Effective mass along ∇y from the ground state's density, in a centred rectangular lattice with plane group cm

In the infinite continuum, H = −∇² + (∇²√ρ)/√ρ has ground state √ρ, where

ρ = 1 + 0.4 C₁ + 0.2 C₂ − 0.2 C₃
C₁ = cos x cos y
C₂ = cos x sin y
C₃ = sin 2y

The coordinates are the phases of the reciprocal basis vectors, in which ∇² = ∂x² + 2∂y². For small k along ∇y the lowest band is φ|k|². Bound φ = m/m*, which is also a mean-field condensate's superfluid fraction at this density.

Bounds are rounded outwards (lower ones down, upper ones up). Percentages come from the printed numbers.

For periodic u, the state √ρ exp(iκ(y + u)) has energy κ²J, where J = ⟨ρ|∇(y + u)|²⟩ is a mean over the cell. The best u is exact to order κ², so φ = min J/2. Subdividing the cell proves 0.36 ≤ ρ ≤ 1.44, so φ ≥ 0.36. By Cauchy–Schwarz, any conserved current also gives a lower bound. A uniform one gives φ ≥ 1/⟨1/ρ⟩ ≥ 0.90, and straight streamlines (Leggett) the mean of each line's harmonic mean, φ ≥ 0.90. At fixed y, ρ averages to 1 − 0.2 sin 2y, so the best u(y) gives the harmonic mean of that, φ ≤ 0.980.

Any u has a residual r = ∇·ρ∇(y + u), and correcting it would lower J by exactly ⟨r (−∇·ρ∇)⁻¹ r⟩. Replacing ρ there by its extremes puts the minimum between J − R/0.36 and J − R/1.44, where R = ⟨r (−∇²)⁻¹ r⟩. These ten waves are needed, with −∇²f = tf:

wave | t | mean square
f₁ = cos x cos y | 3 | 1/4
f₂ = cos x sin y | 3 | 1/4
f₃ = cos 2y | 8 | 1/2
f₄ = cos 2x | 4 | 1/2
f₅ = sin 2y | 8 | 1/2
f₆ = cos 2x cos 2y | 12 | 1/4
f₇ = cos 2x sin 2y | 12 | 1/4
f₈ = cos x cos 3y | 19 | 1/4
f₉ = cos x sin 3y | 19 | 1/4
f₁₀ = sin 4y | 32 | 1/2

∇y·∇C₁ = −2 f₂, ∇y·∇C₂ = 2 f₁ and ∇y·∇C₃ = 4 f₃. So u = 0 has r = 0.4 f₁ − 0.8 f₂ − 0.8 f₃ and R = 0.4²×(1/4)/3 + 0.8²×(1/4)/3 + 0.8²×(1/2)/8 ≈ 0.1067, giving 0.851 ≤ φ ≤ 0.963, which gains nothing from below. Next vary u in f₁, f₂ and f₃.

−∇·(C₁∇f₁) = f₃ + (1/2) f₄ + (3/2) f₆
−∇·(C₂∇f₁) = f₅ + (3/2) f₇
−∇·(C₃∇f₁) = −(1/2) f₂ + (7/2) f₉
−∇·(C₁∇f₂) = f₅ + (3/2) f₇
−∇·(C₂∇f₂) = −f₃ + (1/2) f₄ − (3/2) f₆
−∇·(C₃∇f₂) = −(1/2) f₁ − (7/2) f₈
−∇·(C₁∇f₃) = 2 f₁ + 6 f₈
−∇·(C₂∇f₃) = −2 f₂ + 6 f₉
−∇·(C₃∇f₃) = 8 f₁₀

With coefficients c₁, c₂ and c₃, J = 2 − 0.2 c₁ + 0.4 c₂ + 0.8 c₃ + 0.75 c₁² + 0.05 c₁c₂ + 0.4 c₁c₃ + 0.75 c₂² − 0.2 c₂c₃ + 4 c₃². Near its minimum, u = 0.17 f₁ − 0.29 f₂ − 0.12 f₃ has J ≈ 1.87877 and
r = 0.015 f₁ + 0.005 f₂ + 0.034 f₃ − 0.005 f₄ + 0.082 f₅ − 0.189 f₆ + 0.123 f₇ + 0.491 f₈ + 0.263 f₉ − 0.192 f₁₀.
Then R ≈ 0.00623 (its largest parts being 51% from f₈, 15% from f₉ and 12% from f₆), so 0.9307 ≤ φ ≤ 0.9373. The best u has the symmetry of ∇y·∇ρ, and all such waves up to a cutoff give:

symmetrized waves in u | J/2 ≤ | φ ≥ | φ ≤ | width/(1 − φ) | time
5 with t ≤ 8 | 0.9392 | 0.9314 | 0.9373 | 9.1% | 15 ms
14 with t ≤ 24 | 0.9363 | 0.9344 | 0.9359 | 2.3% | 0.9 ms
33 with t ≤ 51 | 0.935475 | 0.935398 | 0.935456 | 0.090% | 7 ms
75 with t ≤ 131 | 0.9354394 | 0.9354377 | 0.9354390 | 0.0020% | 1 ms

So 1.0690167 ≤ m*/m ≤ 1.0690183. Second order in ρ − 1 gives 1 − 0.1067/2, which is provably too high, by about 17% of 1 − φ. Along ∇x, φ lies in [0.9831, 0.9832], so that direction is lighter.

Changing the modulation gives:

ρ | second order | certified φ
1 + 0.2 C₁ + 0.1 C₂ − 0.1 C₃ | 0.9867 | [0.9856, 0.9857]
1 − 0.2 C₁ − 0.1 C₂ + 0.1 C₃ | 0.9867 | [0.9872, 0.9873]
1 + 0.2 C₂ − 0.2 C₃ | 0.9733 | [0.9726, 0.9727]
1 + 0.4 C₁ − 0.2 C₃ | 0.9533 | [0.9505, 0.9506]
1 + 0.4 C₁ + 0.2 C₂ | 0.9667 | [0.9656, 0.9657]